7 repelling beads joined by 10 springs

Classical beads a to g move in a plane. Each of the springs ab, af, bc, bd, cd, cf, cg, de, df, ef has the energy r²/2, and each of the 21 pairs of beads adds 1/r³, r being their distance. Springs can cross. Enclose the lowest energy E₀.

Bounds are rounded outwards (lower ones down, upper ones up), the best c down, and energies in other dimensions up. Unless stated otherwise, gaps come from the printed bounds.

For any w > 0, 1/r³ ≥ m(w) − wr²/2 with m = (5/2)(w/3)^(3/5), and equality at w = 3/r⁵. Giving each pair a weight w leaves Σ m(w) plus a quadratic form in the positions, with the matrix Ω = L − L(w), where L is the springs' graph Laplacian and L(w) that of the weights. So Ω ⪰ 0 proves E₀ ≥ Σ m(w).

Equal weights. The degrees are 2, 3, 4, 4, 2, 4, 1, and det(λ − L) = λ(λ⁶ − 20λ⁵ + 157λ⁴ − 612λ³ + 1232λ² − 1194λ + 427). Its lowest nonzero root, 0.8482, must cover the eigenvalue 7w of L(w), so w = 0.1211 (rounded down) and E₀ ≥ 7.65.

Paths. There are 10, 9, 2 pairs at graph distances D = 1, 2, 3. Try w = c/D⁵. By Cauchy–Schwarz a pair's r² is at most D times the sum of r² along a shortest path, so it loads each spring there by c/D⁴, shared equally among such paths. The loads, divided by c, are
cg: 1 + 3/16 + 2/81 = 1.2122
cf: 1 + (7/3)/16 + 1/81 = 1.1582
af: 1 + (7/3)/16 + (1/2)/81 = 1.152
bc: 1 + (11/6)/16 + (1/2)/81 = 1.1208
bd: 1 + (11/6)/16 = 1.1146
cd de ef: 1 + (3/2)/16 + (1/2)/81 = 1.0999
ab: 1 + (4/3)/16 + (1/2)/81 = 1.0895
df: 1 + (5/6)/16 = 1.0521
Loads up to 1 keep Ω ⪰ 0, so c ≈ 0.825. The unrounded c gives m ≈ 1.1522, 0.1440, 0.0427 and E₀ ≥ 12.90. Testing Ω directly allows c = 0.874, for 13.35.

Free weights. E is convex in the Gram matrix of the beads, so its minimum in 6 dimensions is easy to find, and its unrounded distances give the best w, here rounded down.
pairs | D | r | w | m | r in 2D
ab | 1 | 1.310 | 0.777 | 1.1115 | 1.27
af | 1 | 1.331 | 0.718 | 1.0601 | 1.29
bc | 1 | 1.300 | 0.806 | 1.1362 | 1.15
bd | 1 | 1.304 | 0.796 | 1.1278 | 1.62
cd | 1 | 1.265 | 0.927 | 1.2357 | 1.12
cf | 1 | 1.338 | 0.699 | 1.0432 | 1.73
cg | 1 | 1.309 | 0.78 | 1.1141 | 1.31
de | 1 | 1.283 | 0.862 | 1.1830 | 1.27
df | 1 | 1.248 | 0.992 | 1.2870 | 1.12
ef | 1 | 1.288 | 0.846 | 1.1697 | 1.28
ac | 2 | 1.911 | 0.117 | 0.3569 | 2.31
ad | 2 | 1.918 | 0.115 | 0.3533 | 2.25
ae | 2 | 2.351 | 0.0417 | 0.1922 | 2.52
be | 2 | 2.392 | 0.0383 | 0.1826 | 2.51
bf | 2 | 1.648 | 0.246 | 0.5575 | 1.36
bg | 2 | 2.417 | 0.0363 | 0.1769 | 2.26
ce | 2 | 2.142 | 0.0666 | 0.2545 | 2.37
dg | 2 | 2.461 | 0.0332 | 0.1676 | 2.26
fg | 2 | 2.505 | 0.0303 | 0.1587 | 3.03
ag | 3 | 3.058 | 0.0112 | 0.0873 | 3.52
eg | 3 | 3.241 | 0.00839 | 0.0734 | 3.52
Ω has the diagonal 0.22, 0.3, 0.604, 0.275, 0.137, 0.469, 0.101, and exact elimination finds only the positive pivots 0.220, 0.07, 0.466, 0.005, 0.003, 0.0008. So E₀ ≥ 14.02. Weights of 14 digits (<0.01 s) give 14.03, and with the best of 150 descents in 2D,
14.03 ≤ E₀ ≤ 14.75.

Relative to the upper bound, the gap is 48% with equal weights, 13% with paths, 9.5% with the best c and 4.9% with free weights. The relaxed optimum spans 3 dimensions (numerically), with Σx² = 6.60, 3.59, 1.35 along its principal axes. The trial has Σx² = 8.70, 4.50. Of the gap, from unrounded values, 2.7% is the quadratic form Ω, and the tangents lose 97.3%, led by the rows of cf (27.5%), bd (21.9%) and bf (9.6%). The best energies found in 1D (24.92) and in 3D (14.04) obey the same bound.